The lowest [3,1]S° level of four electrons on a many-valley donor of charge 18, by projecting the repulsion

In an isotropic effective-mass model, four electrons with spin and valley labels are bound to a fixed charge Z = 18. In the continuum and in effective hartree, H = Σᵢ(pᵢ²/2 − 18/rᵢ) + Σᵢ<ⱼ 1/rᵢⱼ. The sector [3,1]S° has an orbital function of Young symmetry [3,1] (three electrons can share an orbital, but not four), L = 0 and odd parity, with multiplets at E₁ ≤ E₂ ≤ …. Enclose E₁.

Bounds and ranges are rounded outwards (lower ends down, upper ends up), with the blocks' levels rounded down. The shares kept and each step's gap come from the printed numbers.

Without repulsion the orbitals lie at −162/n², and [3,1]S° begins with 1s2p²3p at −261; 1s2p²4p at −253.125. So E₁ ≥ −261. As Z → ∞ the lowest level becomes 1s2p²3p. The hydrogenic Slater integrals of 1s2p²3p, in units of Z, are F⁰ = 59/243, G¹ = 112/2187 for 1s2p; F⁰ = 1783/16384, G¹ = 891/65536 for 1s3p; F⁰ = 93/512, F² = 45/512 for 2p²; F⁰ = 36697/390625, F² = 2022/78125, G⁰ = 96768/9765625, G² = 110592/9765625 for 2p3p.

For a projector P on pair functions, Cauchy–Schwarz gives 1/r₁₂ ≥ P(P r₁₂ P)⁻¹P (Bazley). With a single function this replaces ⟨1/r₁₂⟩ by 1/⟨r₁₂⟩. At Z = 18 the six pairs of 1s2p²3p [3,1]S° are:
pair | number | ⟨1/r₁₂⟩ | ⟨r₁₂⟩ | share kept
1s2p [1,1]P° | 1/2 | F⁰ − G¹/3 = 4.063 | 0.2990 | 82%
1s2p [2]P° | 3/2 | F⁰ + G¹/3 = 4.678 | 0.2838 | 75%
1s3p [2]P° | 1 | F⁰ + G¹/3 = 2.040 | 0.6990 | 70%
2p² [1,1]Pᵉ | 1 | F⁰ − F²/5 = 2.953 | 0.4010 | 84%
2p3p [1,1]Pᵉ | 1/2 | F⁰ − F²/5 + G⁰ − G²/5 = 1.735 | 0.7482 | 77%
2p3p [2]Pᵉ | 3/2 | F⁰ − F²/5 − G⁰ + G²/5 = 1.460 | 0.7661 | 89%
Summed over pairs, that keeps 13.5 of a repulsion of 17.1.

Let P cover all pairs from 1s, 2p–3p, so that an electron outside this set feels no repulsion. Lower all omitted orbitals of each l to the first of them, written for instance ≥4p (Fox). This comparison Hamiltonian splits into blocks. The inner block, with all four in the set, has two states, starting at −246.979. The others have infinitely degenerate levels. Here are the lowest few, one for each symmetry of the core, which is named by its largest component:
1s2p² [2,1]Pᵉ + ≥4p: −233.167 − 162/16 ≥ −243.292
1s2p [1,1]P° + ≥3d, ≥3d: −199.026 − 162/9 − 162/9 ≥ −235.026
1s2p [2]P° + ≥3d, ≥3d: −198.809 − 162/9 − 162/9 ≥ −234.809
1s2p3p [3]Pᵉ + ≥4p: −213.987 − 162/16 ≥ −224.112
No such block undercuts −246.979, so E₁ ≥ −246.979.

Next we add hydrogenic shells or compact orbitals r^(l+j) exp(−14.4r), j = 0, 1, …, whose one-electron levels are also replaced by lower bounds. Compact (1,1) means one s and one p in all. At each step E₁ lies above the lesser of the two block columns, and below full CI in the same orbitals, all verified in interval arithmetic. Gaps are relative to 16.297, the best CI energy's rise above −261, and times leave out the integrals and the other moves.
step | added | states | inner block's lowest level | lowest other block | CI | gap | seconds | other moves tried, and their gaps
1 | 1s, 2p–3p | 2 | −246.979 | [2,1]Pᵉ + ≥4p at −243.292 | −244.040 | 18% | 0.06 | –
2 | compact (1,1) | 18 | −245.833 | [2,1]Pᵉ + ≥4p at −242.359 | −244.309 | 9.4% | 0.01 | 4p: 14%
3 | compact (2,2,1) | 152 | −245.228 | [2,1]Pᵉ + ≥4p at −241.900 | −244.502 | 4.5% | 0.1 | 4p: 7.0%
4 | compact (3,3,2,1) | 850 | −245.018 | [2,1]Pᵉ + ≥4p at −241.791 | −244.597 | 2.6% | 0.3 | 4p: 3.1%; 3d: 4.0%
5 | compact (5,4,3,2) | 3288 | −244.909 | [2,1]Pᵉ + ≥4p at −241.740 | −244.652 | 1.6% | 0.4 | 4p: 1.9%; 3d: 2.3%
6 | compact (7,6,5,4,3) | 33392 | −244.813 | [2,1]Pᵉ + ≥4p at −241.685 | −244.693 | 0.74% | 6.0 | 4p: 1.2%; 3d: 1.4%
7 | 4p | 38652 | −244.811 | [2,1]Pᵉ + ≥5p at −238.040 | −244.702 | 0.67% | 4.1 | 3d: 0.71%
8 | 5p | 44582 | −244.811 | [2,1]Pᵉ + ≥6p at −236.060 | −244.703 | 0.66% | 6.7 | –
Thus −244.811 ≤ E₁ ≤ −244.703, from step 8.

These diagnostics are uncertified, and use unrounded values. The last CI state's repulsion of 15.5 comes mainly from the pair symmetries below. The fourth column is the share that the projection misses in each step's own CI state. The last is how far the lowest inner level, whichever state that then is, falls if this symmetry's repulsion is dropped.
symmetry | pairs | repulsion | missed at steps 1–8 | fall
[2]P° | 2.50 | 8.18 | 22%, 6.5%, 3.7%, 2.4%, 1.8%, 1.1%, 1.1%, 1.1% | 8.36
[1,1]Pᵉ | 1.50 | 3.46 | 13%, 6.4%, 2.1%, 1.0%, 0.59%, 0.21%, 0.21%, 0.21% | 3.51
[2]Pᵉ | 1.50 | 1.94 | 11%, 5.4%, 3.5%, 2.0%, 0.83%, 0.11%, 0.11%, 0.11% | 1.98
[1,1]P° | 0.50 | 1.91 | 13%, 3.4%, 1.1%, 0.64%, 0.39%, 0.19%, 0.18%, 0.18% | 1.95
In all 0.11 is missed, 88% of it in [2]P° pairs, against a last gap of 0.108. Traces aside, the CI state (in brackets, the inner block's) has 1.000 (1.000) s and 3.000 (3.000) p electrons, and in unscreened orbitals it includes 94.6% (94.7%) 1s2p²3p, 3.5% (3.4%) 1s2p²4p, 0.58% (0.56%) 1s2p3p² and 0.33% (0.32%) 1s2p²5p.

Only a core of unnatural parity couples with a free electron to S°. The [3,1]S° continuum starts at the lowest [2,1]Pᵉ level of three electrons, which a separate calculation puts in [−231.56, −231.47]. So E₁ is bound by 13.14 to 13.35. With the inner block's next level in place of its lowest, the lower bound on E₂ first clears −244.703 at step 1, with −243.292, and reaches −238.892 at step 8, which proves E₂ − E₁ ≥ 5.811.

Beyond first order, Δ = E₁ + (29/36)Z² − 0.94998Z lies in [−0.911, −0.802]. Projection and CI at other charges give:
Z = 6 (1s, 2p–5p, 3d + 25 compact): E₁ in [−24.120, −24.102], Δ in [−0.820, −0.801]
Z = 10 (1s, 2p–5p + 25 compact): E₁ in [−71.906, −71.857], Δ in [−0.851, −0.801]